Do the charges −1, −0.95 and 1 bind at masses 1, 2/3 and 1/2?

In the 3D continuum (ħ = 1), three particles with masses 1, 2/3 and 1/2 and charges −1, −0.95 and 1 have
H = p₁²/2 + 3p₂²/4 + p₃² + 0.95/r₁₂ − 1/r₁₃ − 0.95/r₂₃.
E is the bottom of the spectrum at zero total momentum.

Final and intermediate bounds are rounded outwards (lower ones down, upper ones up), with their coefficients rounded in the safe direction. Percentages come from the printed numbers.

1. The threshold. The atom 13 has reduced mass 1/3 and energy −1/6 and the atom 23 has reduced mass 2/7 and energy −361/2800, so binding means E < −1/6 ≈ −0.16667.

2. One exponential. Any state's mean energy bounds E from above. Put r₁₂ = x + y, r₁₃ = x + z, r₂₃ = y + z, with volume r₁₂r₁₃r₂₃ dx dy dz. For the weight exp(−αx − βy − γz), let Π = αβγ. In units of 1/Π³, the overlap (the integral of 1) is 2(α + β + γ)(αβ + αγ + βγ) − 4Π, and the integral of 1/r₁₂ is 2α²β² + (α + β + γ)Π. By parts, ψ = e^(−F) has ⟨p²⟩ = ⟨∇²F⟩/2. Between two exponentials with exponents a, b and a′, b′ at a particle, its p² gives (a + b)(a′ + b′) − (ab′ + a′b)(1 − cos θ), with θ the angle there, and the integral of 1 − cos θ₁ is 4α²(β + γ). Take ψ = exp(−13r₁₃/2 − r₂₃/2).
ψ² has (α, β, γ) = (13, 1, 14), Π = 182 and overlap 2·28·209 − 4·182 = 10976. 1/r₁₂ gives 2·13² + 5096 = 5434, 1/r₁₃ gives 2·182² + 5096 = 71344 and 1/r₂₃ gives 2·14² + 5096 = 5488.
Then p₁² gives (13/2)·71344 = 463736, p₂² gives (1/2)·5488 = 2744 and p₃² gives (13/2)·71344 + (1/2)·5488 = 466480. The kinetic energy is (1/2)·463736 + (3/4)·2744 + 466480 = 700406 and the net attraction is −0.95·5434 + 71344 + 0.95·5488 = 71395.3.
Multiplying the exponents by λ gives ⟨H⟩ ≤ 63.8125λ² − 6.50467λ. At λ ≈ 0.05097, E ≤ −6.50467²/(4·63.8125) ≤ −0.16576. That is 0.54% above −1/6.

3. Two exponentials. Take ψ = φ + χ, with φ = exp(−14r₁₃ − r₂₃) and χ = exp(−6r₁₃ − 10r₂₃).
φ² has (α, β, γ) = (28, 2, 30), Π = 1680 and overlap 2·60·956 − 4·1680 = 108000. 1/r₁₂ gives 2·56² + 100800 = 107072, 1/r₁₃ gives 2·840² + 100800 = 1512000 and 1/r₂₃ gives 2·60² + 100800 = 108000.
Then p₁² gives 14·1512000 = 21168000, p₂² gives 108000 and p₃² gives 14·1512000 + 108000 = 21276000. The kinetic energy is (1/2)·21168000 + (3/4)·108000 + 21276000 = 31941000 and the net attraction is −0.95·107072 + 1512000 + 0.95·108000 = 1512881.6.
φχ has (α, β, γ) = (20, 11, 31), Π = 6820 and overlap 2·62·1181 − 4·6820 = 119164. 1/r₁₂ gives 2·220² + 422840 = 519640, 1/r₁₃ gives 2·620² + 422840 = 1191640 and 1/r₂₃ gives 2·341² + 422840 = 655402. The three 1 − cos θ give 67200, 24684 and 119164.
Then p₁² gives 84·119164 = 10009776, p₂² gives 10·119164 = 1191640 and p₃² gives 240·119164 − 146·119164 = 11201416. The kinetic energy is (1/2)·10009776 + (3/4)·1191640 + 11201416 = 17100034 and the net attraction is −0.95·519640 + 1191640 + 0.95·655402 = 1320613.9.
χ² has (α, β, γ) = (12, 20, 32), Π = 7680 and overlap 2·64·1264 − 4·7680 = 131072. 1/r₁₂ gives 2·240² + 491520 = 606720, 1/r₁₃ gives 2·384² + 491520 = 786432 and 1/r₂₃ gives 2·640² + 491520 = 1310720.
Then p₁² gives 6·786432 = 4718592, p₂² gives 10·1310720 = 13107200 and p₃² gives 6·786432 + 10·1310720 = 17825792. The kinetic energy is (1/2)·4718592 + (3/4)·13107200 + 17825792 = 30015488 and the net attraction is −0.95·606720 + 786432 + 0.95·1310720 = 1455232.
Relative to φ², the other two have the weights 2·(84/341)³ ≈ 0.02989542 and (7/32)³ ≈ 0.01046753. The sums are about 112934.5 for the norm, 32766400 for the kinetic energy and 1567595 for the attraction.
Multiplying the exponents by λ gives ⟨H⟩ ≤ 290.137λ² − 13.8805λ. At λ ≈ 0.02392, E ≤ −13.8805²/(4·290.137) ≤ −0.16601.

Result: E ≤ −1/6, the threshold itself. The trial states reach only −0.16601, so they fail to prove binding. Their failure doesn't prove its absence.

Second case. Three particles with masses 1, 2/3 and 1/2 and charges −1, −1.05 and 1 have
H = p₁²/2 + 3p₂²/4 + p₃² + 1.05/r₁₂ − 1/r₁₃ − 1.05/r₂₃.

1. The threshold. The atom 13 has reduced mass 1/3 and energy −1/6 and the atom 23 has reduced mass 2/7 and energy −0.1575, so binding means E < −1/6 ≈ −0.16667.

2. One exponential. Take ψ = exp(−13r₁₃/2 − r₂₃/2).
ψ² has (α, β, γ) = (13, 1, 14), Π = 182 and overlap 2·28·209 − 4·182 = 10976. 1/r₁₂ gives 2·13² + 5096 = 5434, 1/r₁₃ gives 2·182² + 5096 = 71344 and 1/r₂₃ gives 2·14² + 5096 = 5488.
Then p₁² gives (13/2)·71344 = 463736, p₂² gives (1/2)·5488 = 2744 and p₃² gives (13/2)·71344 + (1/2)·5488 = 466480. The kinetic energy is (1/2)·463736 + (3/4)·2744 + 466480 = 700406 and the net attraction is −1.05·5434 + 71344 + 1.05·5488 = 71400.7.
Multiplying the exponents by λ gives ⟨H⟩ ≤ 63.8125λ² − 6.50516λ. At λ ≈ 0.05097, E ≤ −6.50516²/(4·63.8125) ≤ −0.16578. That is 0.53% above −1/6.

3. Two exponentials. Take ψ = φ + 0.8χ, with φ = exp(r₁₂ − 6r₁₃ − 12r₂₃) and χ = exp(−r₁₂ − 13r₁₃ − r₂₃).
φ² has (α, β, γ) = (10, 22, 36), Π = 7920 and overlap 2·68·1372 − 4·7920 = 154912. 1/r₁₂ gives 2·220² + 538560 = 635360, 1/r₁₃ gives 2·360² + 538560 = 797760 and 1/r₂₃ gives 2·792² + 538560 = 1793088.
Then p₁² gives −635360 + 6·797760 = 4151200, p₂² gives −635360 + 12·1793088 = 20881696 and p₃² gives 6·797760 + 12·1793088 = 26303616. The kinetic energy is (1/2)·4151200 + (3/4)·20881696 + 26303616 = 44040488 and the net attraction is −1.05·635360 + 797760 + 1.05·1793088 = 2013374.4.
φχ has (α, β, γ) = (19, 13, 32), Π = 7904 and overlap 2·64·1271 − 4·7904 = 131072. 1/r₁₂ gives 2·247² + 505856 = 627874, 1/r₁₃ gives 2·608² + 505856 = 1245184 and 1/r₂₃ gives 2·416² + 505856 = 851968. The three 1 − cos θ give 64980, 34476 and 131072.
Then p₁² gives 70·131072 + 7·64980 = 9629900, p₂² gives 22·131072 − 11·34476 = 2504348 and p₃² gives 252·131072 − 162·131072 = 11796480. The kinetic energy is (1/2)·9629900 + (3/4)·2504348 + 11796480 = 18489691 and the net attraction is −1.05·627874 + 1245184 + 1.05·851968 = 1480482.7.
χ² has (α, β, γ) = (28, 4, 28), Π = 3136 and overlap 2·60·1008 − 4·3136 = 108416. 1/r₁₂ gives 2·112² + 188160 = 213248, 1/r₁₃ gives 2·784² + 188160 = 1417472 and 1/r₂₃ gives 2·112² + 188160 = 213248.
Then p₁² gives 213248 + 13·1417472 = 18640384, p₂² gives 213248 + 213248 = 426496 and p₃² gives 13·1417472 + 213248 = 18640384. The kinetic energy is (1/2)·18640384 + (3/4)·426496 + 18640384 = 28280448 and the net attraction is −1.05·213248 + 1417472 + 1.05·213248 = 1417472.
Relative to φ², the other two have the weights 1.6·(495/494)³ ≈ 1.6097363 and 0.64·(495/196)³ ≈ 10.309257. The sums are about 1483590 for the norm, 365354000 for the kinetic energy and 19009600 for the attraction.
Multiplying the exponents by λ gives ⟨H⟩ ≤ 246.264λ² − 12.8132λ. At λ ≈ 0.02602, E ≤ −12.8132²/(4·246.264) ≤ −0.16666.

Result: E ≤ −1/6, the threshold itself. The trial states reach only −0.16666, so they fail to prove binding. A large basis reaches −0.16966 (uncertified).